Thermal magnetization of the spin-½ anisotropic XY antiferromagnet in a field on the trimerized chain at T = 10

The infinite trimerized chain has sites A, B and C in each cell (x). With a bare letter meaning cell 0, the bonds of type 1 are the translates of A–B and B–C; those of type 2 are the translates of A–C(−1). Each site has Pauli matrices X, Y, Z, and H is the sum of 2 XᵢXⱼ + YᵢYⱼ over bonds of type 1, XᵢXⱼ + (1/2) YᵢYⱼ over bonds of type 2 and −Zᵢ over sites. Bound ⟨Z₁⟩, where spin 1 is on A, in any equilibrium state at temperature T = 10 that has all of H's symmetries.

Bounds are rounded outwards (lower ones down, upper ones up), unless marked "about". Gaps come from the printed numbers.

In equilibrium no local operator a can lower the free energy, which gives the energy–entropy balance ⟨a†[H,a]⟩/T ≥ ⟨a†a⟩ ln(⟨a†a⟩/⟨aa†⟩). The right side is convex, and so at least its tangent (1 + t)⟨a†a⟩ − c⟨aa†⟩ whenever c ≥ eᵗ.

Number the nearby sites 2 = B, 3 = C(−1), 4 = C. Then [H, X₁] = −2iZ₁Y₂ − iZ₁Y₃ − 2iY₁ and [H, Z₁] = −4iY₁X₂ + 2iX₁Y₂ − 2iY₁X₃ + iX₁Y₃, and so on. Symmetry, with complex conjugation, reduces the averages needed below to m₁ = ⟨Z₁⟩, m₂ = ⟨X₁X₂⟩, m₃ = ⟨Y₁Y₂⟩, m₄ = ⟨Y₁Y₃⟩, m₅ = ⟨X₁X₃⟩, m₆ = ⟨Y₁Z₂Y₄⟩, m₇ = ⟨Z₁X₂X₃⟩ and m₈ = ⟨X₂X₃⟩. Each inequality is scaled to whole numbers.

For a lower bound:
a = X₁ + iY₁ has ⟨a†a⟩ = 2 − 2m₁, ⟨aa†⟩ = 2 + 2m₁ and ⟨a†[H,a]⟩ = −4 + 4m₁ − 4m₂ − 2m₃ − m₄ − 2m₅, and with t = 1/8, c = 17/15 gives −23 + 295m₁ − 24m₂ − 12m₃ − 6m₄ − 12m₅ ≥ 0.
a = X₁ + iY₁ − Z₁X₂ has ⟨a†a⟩ = 3 − 2m₁ − 2m₂, ⟨aa†⟩ = 3 + 2m₁ + 2m₂ and ⟨a†[H,a]⟩ = 4 − 6m₂ − 2m₃ − 2m₄ − 4m₅ + 2m₆ − 2m₇ + 4m₈, and with t = 1/2, c = 5/3 gives 27 + 190m₁ + 172m₂ − 6m₃ − 6m₄ − 12m₅ + 6m₆ − 6m₇ + 12m₈ ≥ 0.
Added with weights 7, 1, these make −134 + 2255m₁ + 4m₂ − 90m₃ − 48m₄ − 96m₅ + 6m₆ − 6m₇ + 12m₈ ≥ 0. As no m exceeds 1 in size, m₁ ≥ −128/2255, about −0.057.

For an upper bound:
a = X₁ − iY₁ has ⟨a†a⟩ = 2 + 2m₁, ⟨aa†⟩ = 2 − 2m₁ and ⟨a†[H,a]⟩ = 4 + 4m₁ − 4m₂ − 2m₃ − m₄ − 2m₅, and with t = 1/2, c = 5/3 gives 22 − 178m₁ − 12m₂ − 6m₃ − 3m₄ − 6m₅ ≥ 0.
As no m exceeds 1 in size, m₁ ≤ 49/178, about 0.275.

Imposing this for every a on k connected sites, at 12 equally spaced t up to ±0.6875, with stationarity and positive density matrices on k + 1 sites, is a semidefinite program. Gaps are relative to a 14-site cluster's uncertified 0.097.
k | shapes of k sites | unknown averages | m₁ ≥ | m₁ ≤ | gap | time
1 | 2 | 8 | −0.089 | 0.247 | 346% | 0.1 s
2 | 2 | 26 | 0.069 | 0.126 | 59% | 0.3 s
3 | 2 | 89 | 0.086 | 0.107 | 22% | 2 s

At k = 3, the range is [−0.778, 0.778] without the balance inequalities, [0.085, 0.138] with only the negative t, [0.074, 0.107] with only the positive t, and [0.083, 0.109] with four t up to ±0.5625. Leaving out stationarity gives [0.079, 0.115]. At other temperatures, with the t spaced to suit, it is [0.024, 0.026] at T = 40, [0.047, 0.053] at T = 20, [0.135, 0.215] at T = 5 and [0.143, 0.373] at T = 5/2.